Conserved strings in an Ising model with transverse fields on some sites on a star with four arms

Each site has a spin ½ with Pauli matrices X, Y, Z, and a string is a product of these. Find the lowest eigenvalue E₀, and the next, of
  (a) H = 4Z₁Z₂ + 4Z₁Z₃ + 4Z₁Z₄ + 4Z₁Z₅ − X₂ − 3X₅
  (b) H = −Z₁Z₂ − Z₁Z₃ − Z₁Z₄ − Z₁Z₅ − 2X₃
  (c) H = 4Z₁Z₂ + Z₁Z₃ + 4Z₁Z₄ + Z₁Z₅ − 4X₂ − X₃
  (d) H = Z₁Z₂ − Z₁Z₃ + Z₁Z₄ + Z₁Z₅ − 2X₁

Lower bounds are rounded down. Percentages come from the rounded numbers as printed.

(a) A sum Σ aP of mutually anticommuting strings squares to Σ a², so it is at least −√(Σ a²). Splitting the terms into such groups,
  −X₂ + 4Z₁Z₂ ≥ −√(1 + 16) = −√17
  −3X₅ + 4Z₁Z₅ ≥ −√(9 + 16) = −5
  4Z₁Z₃ + 4Z₁Z₄ ≥ −8 (term by term)
and E₀ ≥ −13 − √17 ≥ −17.1232.

The independent strings q₁ = Z₁Z₃ and q₂ = Z₁Z₄ commute with each other and with every term, so each can be set to ±1. Since Z₁Z₃ = q₁, Z₁Z₄ = q₂,
  H = 4q₁ + 4q₂ + 4Z₁Z₂ − X₂ + 4Z₁Z₅ − 3X₅.
Here Z₁Z₂ and X₂ anticommute, and Z₁Z₅ and X₅ anticommute, while the two groups commute. In a sector both groups and their product are traceless, so each gives a square root with either sign.

Each row is a sector. Its lowest level is the constant, if any, minus the length of each vector of coefficients.
q₁ q₂ | constant | coefficients of Z₁Z₂, X₂ | coefficients of Z₁Z₅, X₅ | lowest level
+ + | 8 | (4, −1) | (4, −3) | 3 − √17 ≈ −1.123
+ − | 0 | (4, −1) | (4, −3) | −5 − √17 ≈ −9.123
− + | 0 | (4, −1) | (4, −3) | −5 − √17 ≈ −9.123
− − | −8 | (4, −1) | (4, −3) | −13 − √17 ≈ −17.123

Each choice of the q's and of the roots' signs holds two states. So E₀ = −13 − √17 ≈ −17.1231, with two states. The next level is −5 − √17, and the gap is 8. The first bound was already exact.

(b) Grouping the terms,
  −2X₃ − Z₁Z₃ ≥ −√(4 + 1) = −√5
  −Z₁Z₂ − Z₁Z₄ − Z₁Z₅ ≥ −3 (term by term)
and E₀ ≥ −3 − √5 ≥ −5.2361.

The independent strings q₁ = Z₁Z₂, q₂ = Z₁Z₄ and q₃ = Z₁Z₅ commute with each other and with every term, so each can be set to ±1. Since Z₁Z₂ = q₁, Z₁Z₄ = q₂, Z₁Z₅ = q₃,
  H = −q₁ − q₂ − q₃ − Z₁Z₃ − 2X₃.
Here Z₁Z₃ and X₃ anticommute. In a sector their sum is traceless, and gives a square root with either sign.

q₁ q₂ q₃ | constant | coefficients of Z₁Z₃, X₃ | lowest level
+ + + | −3 | (−1, −2) | −3 − √5 ≈ −5.236
+ + − | −1 | (−1, −2) | −1 − √5 ≈ −3.236
+ − + | −1 | (−1, −2) | −1 − √5 ≈ −3.236
+ − − | 1 | (−1, −2) | 1 − √5 ≈ −1.236
− + + | −1 | (−1, −2) | −1 − √5 ≈ −3.236
− + − | 1 | (−1, −2) | 1 − √5 ≈ −1.236
− − + | 1 | (−1, −2) | 1 − √5 ≈ −1.236
− − − | 3 | (−1, −2) | 3 − √5 ≈ 0.764

Each choice of the q's and of the roots' signs holds two states. So E₀ = −3 − √5 ≈ −5.2361, with two states. The next level is −1 − √5, and the gap is 2. The first bound was already exact.

(c) Grouping the terms,
  −4X₂ + 4Z₁Z₂ ≥ −√(16 + 16) = −4√2
  −X₃ + Z₁Z₃ ≥ −√(1 + 1) = −√2
  4Z₁Z₄ + Z₁Z₅ ≥ −5 (term by term)
and E₀ ≥ −5 − 5√2 ≥ −12.0711.

The independent strings q₁ = Z₁Z₄ and q₂ = Z₁Z₅ commute with each other and with every term, so each can be set to ±1. Since Z₁Z₄ = q₁, Z₁Z₅ = q₂,
  H = 4q₁ + q₂ + 4Z₁Z₂ − 4X₂ + Z₁Z₃ − X₃.
Here Z₁Z₂ and X₂ anticommute, and Z₁Z₃ and X₃ anticommute, while the two groups commute. In a sector both groups and their product are traceless, so each gives a square root with either sign.

q₁ q₂ | constant | coefficients of Z₁Z₂, X₂ | coefficients of Z₁Z₃, X₃ | lowest level
+ + | 5 | (4, −4) | (1, −1) | 5 − 5√2 ≈ −2.071
+ − | 3 | (4, −4) | (1, −1) | 3 − 5√2 ≈ −4.071
− + | −3 | (4, −4) | (1, −1) | −3 − 5√2 ≈ −10.071
− − | −5 | (4, −4) | (1, −1) | −5 − 5√2 ≈ −12.071

Each choice of the q's and of the roots' signs holds two states. So E₀ = −5 − 5√2 ≈ −12.0711, with two states. The next level is −3 − 5√2, and the gap is 2. The first bound was already exact.

(d) Grouping the terms,
  −2X₁ + Z₁Z₂ ≥ −√(4 + 1) = −√5
  −Z₁Z₃ + Z₁Z₄ + Z₁Z₅ ≥ −3 (term by term)
and E₀ ≥ −3 − √5 ≥ −5.2361.

The independent strings q₁ = Z₂Z₃, q₂ = Z₂Z₄ and q₃ = Z₂Z₅ commute with each other and with every term, so each can be set to ±1. Since Z₁Z₃ = q₁·Z₁Z₂, Z₁Z₄ = q₂·Z₁Z₂, Z₁Z₅ = q₃·Z₁Z₂,
  H = (1 − q₁ + q₂ + q₃)Z₁Z₂ − 2X₁.
Here Z₁Z₂ and X₁ anticommute. In a sector their sum is traceless, and gives a square root with either sign.

q₁ q₂ q₃ | coefficients of Z₁Z₂, X₁ | lowest level
+ + + | (2, −2) | −2√2 ≈ −2.828
+ + − | (0, −2) | −2
+ − + | (0, −2) | −2
+ − − | (−2, −2) | −2√2 ≈ −2.828
− + + | (4, −2) | −2√5 ≈ −4.472
− + − | (2, −2) | −2√2 ≈ −2.828
− − + | (2, −2) | −2√2 ≈ −2.828
− − − | (0, −2) | −2

Each choice of the q's and of the roots' signs holds two states. So E₀ = −2√5 ≈ −4.4721, with two states. The next level is −2√2, and the gap is −2√2 + 2√5 ≈ 1.6437. The first bound was 17% too low.